The fourth electron miniband of a nonpolar ZnO/MgZnO superlattice with eight layers in 15.5 nm

At zero in-plane momentum, an electron's envelope u(z) has H = −(d/dz) p (d/dz) + V, with p = (38.1/m) meV nm² for a relative mass m. These model layers repeat without end:

layer | material | d (nm) | V (meV) | m
1 | Mg0.3Zn0.7O | 1 | 420 | 0.3
2 | ZnO | 2.5 | 0 | 0.24
3 | Mg0.3Zn0.7O | 0.5 | 420 | 0.3
4 | ZnO | 3 | 0 | 0.24
5 | Mg0.3Zn0.7O | 0.8 | 420 | 0.3
6 | ZnO | 3.5 | 0 | 0.24
7 | Mg0.3Zn0.7O | 1.2 | 420 | 0.3
8 | ZnO | 3 | 0 | 0.24

Enclose miniband 4 for all Bloch vectors, in meV.

All bounds are rounded outwards (lower ones down, upper ones up). Widths, gaps and percentages come from the printed bounds.

A free (Neumann) cut lets u jump, so it can only lower the levels. A hard (Dirichlet) one forces u = 0, and can only raise them. Neither leaves any dependence on the Bloch vector. Cutting all eight interfaces leaves boxes with levels V + p(jπ/d)², from j = 0 if free and j = 1 if hard. Here p ≈ 127.0, 158.75, 127.0, 158.75, 127.0, 158.75, 127.0, 158.75 and pπ²/d² ≈ 1253, 250.7, 5014, 174.1, 1958, 127.9, 870.4, 174.1. Rounded outwards, the free levels start 0, 0, 0, 0, 127 and the hard ones 128, 175, 175, 251, 512.

Cutting through the middles of layers 1, 3, 5 and 7 leaves four wells.

between layers | lowest free levels ≥ | lowest hard levels ≤
1 and 3 | 67.3, 309.6 | 145.4, 584.8
3 and 5 | 51.9, 240.3 | 113.5, 455.9
5 and 7 | 52.7, 212.8 | 78.4, 314.3
7 and 1 | 67.1, 262.9 | 96.1, 385.5

Sorted, these put miniband 4 in [67.3, 145.4] and miniband 5 above 212.8, which proves a gap between them.

Each level is certified by a count. A layer's solution with end values u and w gives ⟨H − E⟩ = a(u² + w²) − 2buw, where q = √(|E − V|/p), a = pq cot qd and b = pq/sin qd (hyperbolic if E < V). Adding these forms gives an exact Schur complement, a cyclic matrix in which neighbouring interfaces couple by −b (the last by +b if u is antiperiodic). So the levels below E number Σ ⌊qd/π⌋, over layers with E > V, plus that matrix's negative pivots (Wittrick–Williams).

By Floquet theory the bottom of miniband 4 is the fourth antiperiodic level. At E = 115.6, with p and q unrounded in the later columns:

layer | E − V | q | qd | a | b
1 | −304.4 | 1.5482 | 1.548 | 215.24 | 87.58
2 | 115.6 | 0.8533 | 2.133 | −85.41 | 160.15
3 | −304.4 | 1.5482 | 0.774 | 302.82 | 230.30
4 | 115.6 | 0.8533 | 2.560 | −206.06 | 246.60
5 | −304.4 | 1.5482 | 1.239 | 232.67 | 124.41
6 | 115.6 | 0.8533 | 2.987 | −867.53 | 878.04
7 | −304.4 | 1.5482 | 1.858 | 206.43 | 62.88
8 | 115.6 | 0.8533 | 2.560 | −206.06 | 246.60

From the interface before layer 1, the diagonal is 9.18, 129.83, 217.41, 96.76, 26.61, −634.86, −661.10, 0.37 and the corner entry 246.60. These rounded entries have pivots 9.2, −706, 254, −112, 568, −662, 503, 0.90, of the same signs as the exact ones, so the count is 0 + 3 = 3 and the bottom is above 115.6.

The top of miniband 4 is the fourth periodic level. At E = 117.5:

layer | E − V | q | qd | a | b
1 | −302.5 | 1.5433 | 1.543 | 214.76 | 87.77
2 | 117.5 | 0.8603 | 2.151 | −89.48 | 163.28
3 | −302.5 | 1.5433 | 0.772 | 302.52 | 230.44
4 | 117.5 | 0.8603 | 2.581 | −217.54 | 256.86
5 | −302.5 | 1.5433 | 1.235 | 232.25 | 124.59
6 | 117.5 | 0.8603 | 3.011 | −1040.95 | 1049.87
7 | −302.5 | 1.5433 | 1.852 | 205.90 | 63.07
8 | 117.5 | 0.8603 | 2.581 | −217.54 | 256.86

From the interface before layer 1, the diagonal is −2.78, 125.28, 213.04, 84.98, 14.71, −808.70, −835.05, −11.64 and the corner entry −256.86. These rounded entries have pivots −2.8, 2896, 204, −176, 391, −848, 464, −4.0, of the same signs as the exact ones, so the count is 0 + 4 = 4 and the top is below 117.5.

Bisecting on the same count gives the levels for each choice of cut:

cut at | bottom ≥ | top ≤ | excess over the last row's width | time
every interface | 0 | 251 | 1.3×10⁴% | –
every barrier | 67.3 | 145.4 | 4122% | 0.4 s
middle of layer 1 only | 105.9 | 124.4 | 900% | 60 ms on average
middle of layer 2 only | 108 | 236 | 6819% | –
middle of layer 3 only | 87.6 | 129.9 | 2186% | –
middle of layer 4 only | 89 | 232 | 7630% | –
middle of layer 5 only | 111.0 | 122.5 | 522% | –
middle of layer 6 only | 83 | 237 | 8224% | –
middle of layer 7 only | 115.54 | 117.60 | 11% | –
middle of layer 8 only | 84 | 237 | 8170% | –
no cut | 115.61 | 117.46 | – | 59 ms

The free cut in layer 3 loses about 28 at the bottom. Adding γu² just after it and subtracting γu² just before it changes nothing in the uncut crystal, but makes the bound 108.32 at γ = −240, 115.60 at γ = −490 and 107.47 at γ = −970 meV nm. These γ are chosen from the uncut crystal's edge state, as about half, once and twice its p(du/dz)/u ≈ −486 there.

With no cut, the bottom is also at most 115.62 and the top at least 117.45, so the width lies in [1.83, 1.85]. Miniband 3 ends in [83.80, 83.81], so the gap below lies in [31.80, 31.82]. Miniband 5 starts in [237.82, 237.83], so the gap above lies in [120.36, 120.38].